Three electrons on a ring with two barriers

Three electrons (ħ = m = 1) move in the continuum on a ring of circumference 8, with −4 ≤ x ≤ 4, in the potential v(x) = χ[−1.25, −0.75] + 2χ[0.75, 1.25], where χ is 1 on its interval and 0 elsewhere. They have the softened Coulomb repulsion w(r) = 0.5/√(r² + 0.0625) along the chord r = (8/π)|sin(πΔx/8)|. E is the lowest doublet without flux. What does a flux Φ of half a quantum do?

Bounds, including those on w and one-electron levels, are rounded outwards (lower ones down, upper ones up). Gaps come from the printed numbers.

The lowest one-electron levels are:
Φ | orbital | free wavenumber | energy to first order in v | certified at least
0 | 1 | 0 | 0 + 0.187 | 0.090
0 | 2, 3 | ±(1/4)π | 0.308 + 0.188 ± 0.061 | 0.412, 0.539
0 | 4, 5 | ±(1/2)π | 1.234 + 0.188 ± 0.169 | 1.251, 1.572
½ | 1, 2 | ±(1/8)π | 0.077 + 0.187 ± 0.139 | 0.106, 0.310
½ | 3, 4 | ±(3/8)π | 0.694 + 0.187 ± 0.132 | 0.764, 0.945
Dropping w gives E ≥ 2 × 0.090 + 0.412 = 0.592, and w ≥ w(8/π) ≥ 0.195 for each of three pairs raises that to 1.177.

A preliminary trial state gives E ≤ 1.72. Bazley's inequality w ≥ P[P(w + c)⁻¹P]⁻¹P − c holds for any projection P and shift c > 0. If P keeps the orbital products with energy under the cutoff 1.72 + 3c, all others stay at or above 1.72, and a finite matrix gives the bound. Projected singly, the pairs in the orbitals (1,1,2), even or odd under exchange, would trade means for harmonic means:
pair | number | ⟨w⟩ | 1/⟨1/(w + 0.15)⟩ − 0.15
(1,1) even | 1 | 0.571 | 0.392
(1,2) odd | 1.5 | 0.480 − 0.218 ≈ 0.262 | 0.245
(1,2) even | 0.5 | 0.480 + 0.218 ≈ 0.698 | 0.488
First order is about 0.592 + 0.571 + 1.5 × 0.262 + 0.5 × 0.698 ≈ 1.905. The cutoff 2.17 keeps 17 doublets and gives 1.652. The best trial state's main configurations in the first eight orbitals have these uncertified weights.
orbitals | energy | in that matrix's lowest state | in the best trial state
(1,1,2) | 2 × 0.090 + 0.412 = 0.592 | 0.8210 | 0.6880
(1,1,3) | 2 × 0.090 + 0.539 = 0.719 | 0.0750 | 0.1501
(1,2,3) | 0.090 + 0.412 + 0.539 = 1.041 | 0.0600 | 0.0728
(2,3,3) | 0.412 + 2 × 0.539 = 1.490 | 0.0139 | 0.0224
(2,2,3) | 2 × 0.412 + 0.539 = 1.363 | 0.0048 | 0.0165
(1,3,4) | 0.090 + 0.539 + 1.251 = 1.880 | 0.0047 | 0.0100
(1,1,4) | 2 × 0.090 + 1.251 = 1.431 | 0.0053 | 0.0090
all others | – | 0.0153 | 0.0312

Rayleigh–Ritz gives upper bounds, and gaps are relative to w's effect, 1.12.
c | cutoff | states | lower | upper | gap | time
0.15 | 2.17 | 17 | 1.652 | 1.744 | 8.2% | 30 ms
0.7 | 3.82 | 49 | 1.694 | 1.724 | 2.7% | 30 ms
2 | 7.72 | 153 | 1.7102 | 1.7183 | 0.72% | 40 ms
5 | 16.72 | 526 | 1.7152 | 1.7167 | 0.13% | 0.18 s
10 | 31.72 | 1422 | 1.71609 | 1.71641 | 0.029% | 1.6 s
At the fixed cutoff 16.72, c = 0.25 gives 1.7102, c = 2.5 gives 1.7143, c = 5 gives 1.7152 and c = 5.5 gives only the omitted states' 16.72 − 3 × 5.5 = 0.22. Altogether 1.71609 ≤ E ≤ 1.71641.

The same method encloses the other states.
state | bound without w | main orbitals and weight | lower | upper | minus E
lowest quartet at Φ = 0 | 1.041 | (1,2,3), 99% | 1.848522 | 1.848608 | [0.132112, 0.132518]
lowest doublet at Φ = ½ | 0.522 | (1,1,2), 84% | 1.63931 | 1.63965 | [−0.07710, −0.07644]
lowest quartet at Φ = ½ | 1.180 | (1,2,3), 99% | 1.977655 | 1.977724 | [0.261245, 0.261634]
The flux lowers the ground state by between 0.07644 and 0.07710. The ground state is a doublet at both fluxes.

Other repulsions give:
w | ground state at Φ = 0 | at Φ = ½ | shift
0.05/√(r² + 0.0625) | doublet [0.72304, 0.72314] | doublet [0.65039, 0.65050] | [−0.07275, −0.07254]
0.125/√(r² + 0.0625) | doublet [0.90852, 0.90887] | doublet [0.83237, 0.83272] | [−0.07650, −0.07580]
0.25/√(r² + 0.0625) | doublet [1.19773, 1.19855] | doublet [1.11858, 1.11941] | [−0.07997, −0.07832]
0.75/√(r² + 0.0625) | doublet [2.1792, 2.1808] | doublet [2.1085, 2.1102] | [−0.0723, −0.0690]